Which solvable potential comes closest to a charge with two screening lengths?

In the continuum in three dimensions, H = −½∇² + V(r) in atomic units, with V(r) = −(30e^(−r) + 10e^(−4r))/r. With n radial nodes, bound the levels (n = 0, ℓ = 3), (n = 1, ℓ = 2), (n = 2, ℓ = 1) and (n = 3, ℓ = 0) by pointwise comparison with solvable potentials. Errors, in brackets, are relative to the binding energy.

Bounds are rounded outwards (lower ones down, upper ones up). Errors and the gap come from the printed numbers.

Let U be V plus the centrifugal term. If U − W ≥ c everywhere, min–max puts each level above c plus W's level, and U − W ≤ c puts it below. Each c is proved in interval arithmetic, for rounded parameters. Only some of the forms tried are listed. On each side the last is the best, leaving aside any that barely improves on a simpler one. Errors are measured from the middle of the node count's interval.

For n = 0, ℓ = 3, U = −(30e^(−r) + 10e^(−4r))/r + 6/r², and a validated node count gives −8.4053 < E < −8.4052.
- The Eckart form, W = ½[s(s − 1)α²/sinh²(αr) − bα coth(αr)], has the level ½[−b²/(2n + 2s)² − α²(n + s)²] if b > 2α(n + s)². With α = 1.3, s = 3.83 and b = 66.4: W = 9.1588705/sinh²(1.3r) − 43.16 coth(1.3r) and U − W ≥ 41.4895, tightest at r ≈ 0.67. Adding ½[−(66.4/7.66)² − 4.979²] ≈ −49.9659 gives E ≥ −8.477 (0.85%).
- The Coulomb form, W = ½[s(s − 1)/r² − b/r], has the level ½[−b²/(2n + 2s)²]. With s = 4 and b = 62.2: W = 6/r² − 31.1/r and U − W ≤ 23.108, tightest at r ≈ 0.51. Adding ½[−(62.2/8)²] ≈ −30.225 gives E ≤ −7.11 (15%).
- Eckart, with α = 1.2, s = 4 and b = 70.9: W = 8.64/sinh²(1.2r) − 42.54 coth(1.2r) and U − W ≤ 42.829, tightest at r ≈ 0.45 and 3.7. Adding ½[−(70.9/8)² − 4.8²] ≈ −50.792 gives E ≤ −7.96 (5.3%).
- From above, the search found no gain from moving s away from 4 in the Coulomb form.
The gap is 6.2%. This is how far the two best curves lie from U:
r | 0.24 | 0.37 | 0.56 | 0.81 | 1.1
probability inside r | 2% | 14% | 50% | 85% | 98%
Eckart, below | 0.095 | 0.055 | 0.022 | 0.038 | 0.322
Eckart, above | 2.509 | 0.191 | 0.136 | 0.629 | 0.842

For n = 1, ℓ = 2, U = −(30e^(−r) + 10e^(−4r))/r + 3/r², and a validated node count gives −10.458 < E < −10.457.
- Eckart, with α = 1.4, s = 2.92 and b = 72.6: W = 5.494272/sinh²(1.4r) − 50.82 coth(1.4r) and U − W ≥ 47.259, tightest at r ≈ 0.68. Adding ½[−(72.6/7.84)² − 5.488²] ≈ −57.935 gives E ≥ −10.68 (2.1%).
- Coulomb, with s = 3 and b = 62.1: W = 3/r² − 31.05/r and U − W ≤ 23.02, tightest at r ≈ 0.52. Adding ½[−(62.1/8)²] ≈ −30.13 gives E ≤ −7.1 (32%).
- Eckart, with α = 1.2, s = 3 and b = 72.5: W = 4.32/sinh²(1.2r) − 43.5 coth(1.2r) and U − W ≤ 43.59, tightest at r ≈ 0.37 and 5.0. Adding ½[−(72.5/8)² − 4.8²] ≈ −52.58 gives E ≤ −8.9 (15%).

For n = 2, ℓ = 1, U = −(30e^(−r) + 10e^(−4r))/r + 1/r², and a validated node count gives −11.825 < E < −11.824.
- Eckart, with α = 1.4, s = 1.95 and b = 75.5: W = 1.81545/sinh²(1.4r) − 52.85 coth(1.4r) and U − W ≥ 48.664, tightest at r ≈ 0.75. Adding ½[−(75.5/7.9)² − 5.53²] ≈ −60.958 gives E ≥ −12.30 (4.0%).
- Coulomb, with s = 2 and b = 62: W = 1/r² − 31/r and U − W ≤ 22.92, tightest at r ≈ 0.52. Adding ½[−(62/8)²] ≈ −30.03 gives E ≤ −7.1 (40%).
- Eckart, with α = 1.1, s = 2 and b = 70.5: W = 1.21/sinh²(1.1r) − 38.775 coth(1.1r) and U − W ≤ 38.84, tightest at r ≈ 0.43 and 6.6. Adding ½[−(70.5/8)² − 4.4²] ≈ −48.51 gives E ≤ −9.6 (19%).

For n = 3, ℓ = 0, U = −(30e^(−r) + 10e^(−4r))/r, and a validated node count gives −12.509 < E < −12.508.
- Eckart, with α = 1.5, s = 0.99 and b = 78.9: W = −0.0111375/sinh²(1.5r) − 59.175 coth(1.5r) and U − W ≥ 53.546, tightest at r ≈ 0.019 and 0.70. Adding ½[−(78.9/7.98)² − 5.985²] ≈ −66.789 gives E ≥ −13.25 (5.9%).
- Coulomb, with s = 1 and b = 62: W = −31/r and U − W ≤ 22.92, tightest at r ≈ 0.52. Adding ½[−(62/8)²] ≈ −30.03 gives E ≤ −7.1 (43%).
- Eckart, with α = 1.1, s = 1 and b = 71: W = −39.05 coth(1.1r) and U − W ≤ 39.09, tightest at r ≈ 0.41 and ∞. Adding ½[−(71/8)² − 4.4²] ≈ −49.06 gives E ≤ −9.9 (21%).

By these comparisons, the step from (n = 3, ℓ = 0) up to (n = 2, ℓ = 1) is between −2.4 and 3.7, which leaves their order open.